Quantum free energy of a sextic double well at T = 1/2

With ħ and Boltzmann's constant 1, H = p²/2 + V on the whole line, and V = 4x⁶ − (1/2)x². Bound F = −T ln Z, where Z = tr e^(−H/T).

Bounds are rounded outwards (lower ones down, upper ones up), and the gaps between them come from the printed numbers, unless stated otherwise.

Take a Gaussian state centred at 0 with variances 1/6 in x and 3/2 in p. By Wick, ⟨x⁶⟩ = 5/72 and ⟨x²⟩ = 1/6, so ⟨H⟩ = 3/4 + 5/18 − 1/12 = 17/18. The variances' product is (n + ½)² = 1/4, and that Bose occupation n gives the entropy S = (n + 1)ln(n + 1) − n ln n = 0. Any state has ⟨H⟩ − TS ≥ F (Gibbs–Bogoliubov), so F ≤ 0.9445.

Oscillator states |n⟩ of frequency 3 have ⟨H⟩ = (10/27)n³ + (5/9)n² + (56/27)n + 17/18, whose lowest values are 0.944, 3.944, 10.278, 22.167, 41.833. By Peierls's inequality their Boltzmann factors sum to at most Z, so all those with n ≤ 39 together give F ≤ 0.9433.

From below, V = (19/16)x² − 27/64 + P with P = (4x² + 3)(x² − 3/8)² ≥ 0. Dropping P lowers every level, and leaves a harmonic well with floor −27/64 and ω² = 19/8. The floor plus T ln(2 sinh(ω/2T)), about −0.4219 + 0.7471, gives F ≥ 0.3252.

Golden–Thompson, tr e^(A+B) ≤ tr e^A e^B, puts F above its classical value: Z ≤ √(T/2π) ∫e^(−V/T). The first factor is 0.2820948, and interval arithmetic puts the integral at most 1.5593, so F ≥ 0.4106. Keeping ω²x²/2 with the kinetic energy, for ω = 2, Mehler's kernel gives Z ≤ √(ω/(2π sinh(ω/T))) ∫exp((κx² − V)/T) with κ = ω²/2 − Tω tanh(ω/2T) ≈ 1.036. The first factor is 0.1080, and with κ unrounded the integral is at most 2.4702, so F ≥ 0.6606.

Jensen's inequality for paths about their centroid (Feynman–Hibbs) smears V with variance 1/(12T) = 1/6 into 4x⁶ + 10x⁴ + (9/2)x² + 7/36. The same formula then bounds Z from below, with an integral of at least 0.35648, so F ≤ 1.1485. Binding paths to their centroid with frequency ω = 3 (Feynman–Kleinert) cuts the variance to v = (T/ω²)(u coth u − 1) ≈ 0.111939, where u = ω/2T, and adds T ln(sinh u/u) − ω²v/2 ≈ 0.09915. The potential is then about 4x⁶ + 6.716x⁴ + 1.755x² + 0.1273. Unrounded, it gives an integral of at least 0.5505228, so F ≤ 0.9312.

Another split, picked for its gap in a larger basis, is V = (359/50)x² − 512/125 + P with P = (4x² + 32/5)(x² − 4/5)². Now keep P, and let Π project on the harmonic well's lowest states. The levels of ΠHΠ bound F from above. Replacing P by the smaller PΠ(ΠPΠ)⁻¹ΠP (Bazley–Fox) bounds it from below, and changes only finitely many harmonic levels, so the rest sum exactly. Gaps are relative to the estimated mean energy above V's minimum, Δ ≈ 0.952.
states | F ≥ | F ≤ | gap/Δ | time
2 | 0.828 | 1.017 | 20% | <0.01 s
4 | 0.835 | 0.914 | 8.3% | <0.01 s
6 | 0.8632 | 0.8710 | 0.82% | <0.01 s
8 | 0.8653 | 0.8705 | 0.55% | <0.01 s
12 | 0.86603 | 0.86630 | 0.028% | <0.01 s
16 | 0.866120 | 0.866184 | 0.0067% | <0.01 s
24 | 0.8661437 | 0.8661451 | 0.00015% | <0.01 s
With 12 states the first levels lie in [0.8689, 0.8693], [3.431, 3.434], [7.35, 7.37], [12.22, 12.26], [17.83, 18.11]. With the first split, 12 states would leave an unrounded gap of 2.9% of Δ.

These are the bounds on F over a range of temperatures, with each simple method's parameters chosen anew.
T | harmonic: F ≥ | classical: F ≥ | Mehler: F ≥ | 24 states | Gaussian: F ≤ | Peierls: F ≤ | Hibbs: F ≤ | Kleinert: F ≤
2 | −0.674 | 0.009 | 0.165 | [0.313, 0.314] | 0.524 | 0.470 | 0.346 | 0.335
1 | 0.125 | 0.426 | 0.620 | [0.793, 0.794] | 0.900 | 0.896 | 0.877 | 0.837
1/2 | 0.325 | 0.410 | 0.660 | [0.866, 0.867] | 0.945 | 0.944 | 1.149 | 0.932
1/4 | 0.351 | 0.292 | 0.596 | [0.869, 0.870] | 0.945 | 0.945 | 2.863 | 0.943
1/8 | 0.352 | 0.177 | 0.526 | [0.869, 0.870] | 0.945 | 0.945 | 18.022 | 0.945